Bounds on the magnetization of the Kondo lattice model on the zigzag ladder at n = 5/3

Spin-½ electrons move on an infinite one-dimensional lattice. Each site i also has a localized spin ½, labelled i′. The bonds are of two types:
  α (first neighbours): j–(j+1), with t = 1
  β (second neighbours): j–(j+2), with t = −0.5
Each site has four bonds.

  H = −Σ_bonds t T_ij + Σ_sites J_K S_i·S_i′,

with T_ij = Σ_σ (c†_iσ c_jσ + h.c.), n_i = n_i↑ + n_i↓ and S_i the spin at i. Here J_K = 6. There are n = 5/3 electrons per site. Let m be twice the total Sᶻ per site, and e(m) the lowest energy per site at that m. How large can m be in a ground state, with and without a field term −b m?

Bounds are rounded outwards (lower ones down, upper ones up), the lines' intercepts down and trial values Φ up; a tiny safety margin can shift even round values. Percentages come from the printed numbers, and the percentage of saturation is rounded up.

Lower bounds come from Anderson's argument. In a symmetry-averaged state equivalent terms have equal means, so one cell of H − μ Σ n_i − 2bSᶻ has the same mean as any cluster operator h with the same total coefficient for each type of term. That mean is at least the lowest level of h over all particle numbers. The coefficients are optimized on the sites 0 1 2, and then on 0 1 2 3 4, there with T_ij and S_i·S_j allowed on further pairs, in 6 s a point. Upper bounds are from matrix-product states of bond dimension up to 56. The gap between the two is given relative to the energy 0.452 that the lowest trial state gains over uncorrelated sites, filled at random so as to minimize just the on-site terms. These have energy −1.500.

At m = 1/3, with sites numbered from 1 as listed, the coefficients on three sites, at μ = 6.55 and b = 0, round to
  h = −(T_12 + T_23)/2 + 0.5 T_13 + 4(S_1·S_1′ + S_3·S_3′)/2 + 2 S_2·S_2′ − 4.37(n_1 + n_3)/2 − 2.18 n_2.
With 0, 1, 2, … electrons the lowest levels are about 0.00, −4.18, −8.04, −11.31, −12.28, −13.103, −13.100. The proved minimum gives e ≥ −13.1029 + 6.55 × 5/3 ≥ −2.187.

At m = 10/9, the coefficients on three sites, at μ = 3.13 and b = 2.53, round to
  h = −(T_12 + T_23)/2 + 0.5 T_13 + 4(S_1·S_1′ + S_3·S_3′)/2 + 2 S_2·S_2′ − 2.09(n_1 + n_3)/2 − 1.04 n_2 − 3.37(Sᶻ_1 + Sᶻ_3)/2 − 1.69 Sᶻ_2 − 3.37(Sᶻ_1′ + Sᶻ_3′)/2 − 1.69 Sᶻ_2′.
The levels are about −2.53, −4.58, −6.60, −8.00, −9.079, −9.090, −8.79. The proved minimum gives e ≥ −9.0901 + 3.13 × 5/3 + 2.53 × 10/9 ≥ −1.063.

The table's other lower bounds, including all those on 5 sites, come from separate certificates that are not shown. Unless stated otherwise, what follows uses the better lower bound in each row. Full polarization is m = 4/3. Each certificate holds at every m, as a line of slope b below e(m).
m | lower bound, 3 sites | lower bound, 5 sites | upper bound | gap | the better bound's line
0 | −2.187 | −2.002 | −1.950 | 12% | −2.002
1/3 | −2.187 | −2.002 | −1.950 | 12% | −2.003 + 0.001m
2/3 | −2.187 | −2.000 | −1.952 | 11% | −2.532 + 0.798m
8/9 | −1.625 | −1.529 | −1.459 | 15% | −3.495 + 2.211m
1 | −1.344 | −1.263 | −1.187 | 17% | −3.753 + 2.49m
10/9 | −1.063 | −0.959 | −0.884 | 17% | −4.418 + 3.113m
4/3 | −0.501 | −0.245 | −0.189 | 12% | –
At full polarization any large enough b will do, so no line is listed.

Without a field, no line may lie above a trial energy at the ground state's m. Here the state with m = 2/3 reaches −1.952, so m ≤ (−1.952 + 3.495)/2.211 ≤ 0.70. That is 53% of saturation at most. By convexity and spin reversal e(0) is the minimum, so full polarization costs at least −0.245 + 1.952 = 1.707 and at most −0.189 + 2.002 = 1.813 per site. To beat the state with m = 10/9, saturation needs b ≥ (−0.245 + 0.884)/(2/9) ≥ 2.875.

In a field, m minimizes e − bm. A line a + sm and a trial value Φ of e − bm then require a + (s − b)m ≤ Φ.
  At b = 0.6 the state with m = 2/3 reaches −2.352, so m ≥ (−2.352 + 2.002)/(0 − 0.6) ≥ 0.58 and m ≤ (−2.352 + 3.495)/(2.211 − 0.6) ≤ 0.71.
  At b = 1.2 the state with m = 2/3 reaches −2.752, so m ≥ (−2.752 + 2.002)/(0 − 1.2) ≥ 0.62 and m ≤ (−2.752 + 3.495)/(2.211 − 1.2) ≤ 0.74.
  At b = 1.9 the state with m = 2/3 reaches −3.218, so m ≥ (−3.218 + 2.002)/(0 − 1.9) ≥ 0.64 and m ≤ (−3.218 + 3.495)/(2.211 − 1.9) ≤ 0.90.
  At b = 2.5 the state with m = 1 reaches −3.687, so m ≥ (−3.687 + 2.532)/(0.798 − 2.5) ≥ 0.67 and m ≤ (−3.687 + 4.418)/(3.113 − 2.5) ≤ 1.20.

Convexity also brackets the field that holds a given m between chords (lower limits under 0.01 are left out):
  m = 1/3: b ≤ (−1.952 + 2.002)/(1/3) ≤ 0.15
  m = 2/3: b ≤ (−1.459 + 2.000)/(2/9) ≤ 2.44
  m = 8/9: b ≥ (−1.529 + 1.952)/(2/9) ≥ 1.90 and b ≤ (−0.884 + 1.529)/(2/9) ≤ 2.91
  m = 1: b ≥ (−1.263 + 1.952)/(1/3) ≥ 2.06 and b ≤ (−0.189 + 1.263)/(1/3) ≤ 3.23
  m = 10/9: b ≥ (−0.959 + 1.459)/(2/9) ≥ 2.25 and b ≤ (−0.189 + 0.959)/(2/9) ≤ 3.47